Barta bounds for the odd (1,0) level of charges 3 and −1 in a plane at R = 4

An electron in ℝ² has H = −½Δ − 3/r_A + 1/r_B in atomic units, with A and B fixed 4 apart. With ξ = (r_A+r_B)/4 and η = (r_B−r_A)/4, the odd (1,0) state is y f(ξ)g(η), y being the coordinate across the axis, where f has one node and g has no node. We enclose its energy E without any integral.

Bounds are rounded outwards (lower ones down, upper ones up). Gaps come from the printed bounds.

For E = −(1/8)p², 2r_Ar_B(H−E) acts on fg as the sum of
X = −(ξ²−1)∂² − 3ξ∂ + p²(ξ²−1) − 8ξ and Y = −(1−η²)∂² + 3η∂ + p²(1−η²) − 16η.
X's second eigenvalue α and Y's lowest β grow with p and cancel at this level, so α + β ≥ 0 at some p proves E ≥ −(1/8)p². Barta's inequality, applied between the nodes, keeps them within the ranges of Xf/f and Yg/g for trial functions with the right numbers of nodes. These ratios have poles unless Xf and Yg vanish at the nodes.

From below, take p = 2.09, t = (ξ−1)/(ξ+1) in [0,1), and f = (ξ+1)^(0.42) e^(−2.09ξ)h(t). Then Xf/f has the term (4.18×1.92 − 8)ξ ≥ 0.0256, and the rest is −2.3856 − 0.3864t − [t(1−t)²h″ + (1.5 − 9.52t − 0.34t²)h′]/h. Put h = (t−0.157)exp(∫v dt) with v ≈ 0.0135, which makes Xf vanish at 0.157. That makes the rest
7.1482 + 0.1322t − 0.0221t² − 0.0002t³,
which runs from 7.1482 at t = 0 to 7.2581 at 1. Adding the ξ term's 0.0256, α ≥ 7.173.
Put g = exp(∫v dη) with v = 3.46 − 0.69η + 0.18η². Then Yg/g = 4.3681 − 16η − 4.3681η² − (1−η²)(11.2816 − 4.4148η + 1.7217η² − 0.2484η³ + 0.0324η⁴) + 3η(3.46 − 0.69η + 0.18η²)
= −6.9135 − 1.2052η + 3.1218η² − 3.6264η³ + 1.6893η⁴ − 0.2484η⁵ + 0.0324η⁶,
which runs from 3.0100 at η = −1 to −7.1500 at 1. So β ≥ −7.150, α + β ≥ 0.023, and E ≥ −(1/8)(2.09)² ≥ −0.5461. Here and below, coefficients are shown rounded, but each step and value uses the exact ones.

From above, take p = 2.06, and f = (ξ+1)^(0.44) e^(−2.06ξ)h(t). Then Xf/f has the term (4.12×1.94 − 8)ξ ≤ −0.0072, and the rest is −2.4728 − 0.4136t − [t(1−t)²h″ + (1.5 − 9.36t − 0.38t²)h′]/h. Put h = (t−0.159)exp(∫v dt) with v ≈ −0.0096, which makes Xf vanish at 0.159. That makes the rest
6.9755 − 0.1585t + 0.0157t² − (9×10⁻⁵)t³,
which runs from 6.9755 at t = 0 to 6.8326 at 1. Adding the ξ term's −0.0072, α ≤ 6.969.
Put g = exp(∫v dη) with v = 4.24 − 2.35η + 1.09η². Then Yg/g = 4.2436 − 16η − 4.2436η² − (1−η²)(15.6276 − 17.748η + 14.7657η² − 5.123η³ + 1.1881η⁴) + 3η(4.24 − 2.35η + 1.09η²)
= −11.384 + 14.468η − 10.4317η² − 9.355η³ + 13.5776η⁴ − 5.123η⁵ + 1.1881η⁶,
whose turning and end values are −7.0400 at η = −1, −19.5942 at −0.61, −7.0350 at 0.67, −7.1178 at 0.90 and −7.0600 at 1. So β ≤ −7.034, α + β ≤ −0.065, and E ≤ −(1/8)(2.06)² ≤ −0.530.

At p = 2.09, α's floor 7.173 becomes 3.41 with the node 0.157 at 0.147 and 5.97 with the node 0.157 at 0.167. At p = 2.09, β's floor −7.150 becomes −17.53 without the coefficient 3.46, −8.90 without the coefficient −0.69 and −7.69 without the coefficient 0.18. Without (ξ+1)^(0.42), Xf/f would fall like −1.73ξ and give no bound.

Tuning p, the nodes and the polynomials in the two exponents, of the listed degrees in t and η, gives these bounds on E. It starts from a fit to the finite-difference results below. The slack is how far the floors lie under α and β at the true p.
degrees | lower | upper | gap/(−E) | slack under α, β | time
1, 0 | −1.19 | none | – | 0.001, 9 | 0.1 s
1, 1 | −0.549 | −0.255 | 54% | 0.001, 0.2 | 60 ms
2, 2 | −0.543 | −0.507 | 6.7% | 3×10⁻⁵, 0.02 | 70 ms
2, 3 | −0.5414 | −0.5357 | 1.1% | 3×10⁻⁵, 0.004 | 80 ms
3, 4 | −0.54123 | −0.54039 | 0.16% | <10⁻⁶, 0.0009 | 0.1 s
4, 6 | −0.541206 | −0.541133 | 0.013% | <10⁻⁶, 0.0006 | 0.1 s
5, 8 | −0.5411845 | −0.5411780 | 0.0012% | <10⁻⁶, 6×10⁻⁵ | 0.1 s

Finite differences, uncertified, give E ≈ −0.541182 and α = −β ≈ 7.131, with f vanishing at t ≈ 0.157. At degree 3, the best Yg/g touches its floor at 0.45 (weight 0.23) and 0.87 (weight 0.77), the weights being the Lagrange multipliers of the search for the highest floor. As a distribution these have ⟨η⟩ = 0.77 and ⟨η²⟩ = 0.63, against the true 0.77 and 0.63.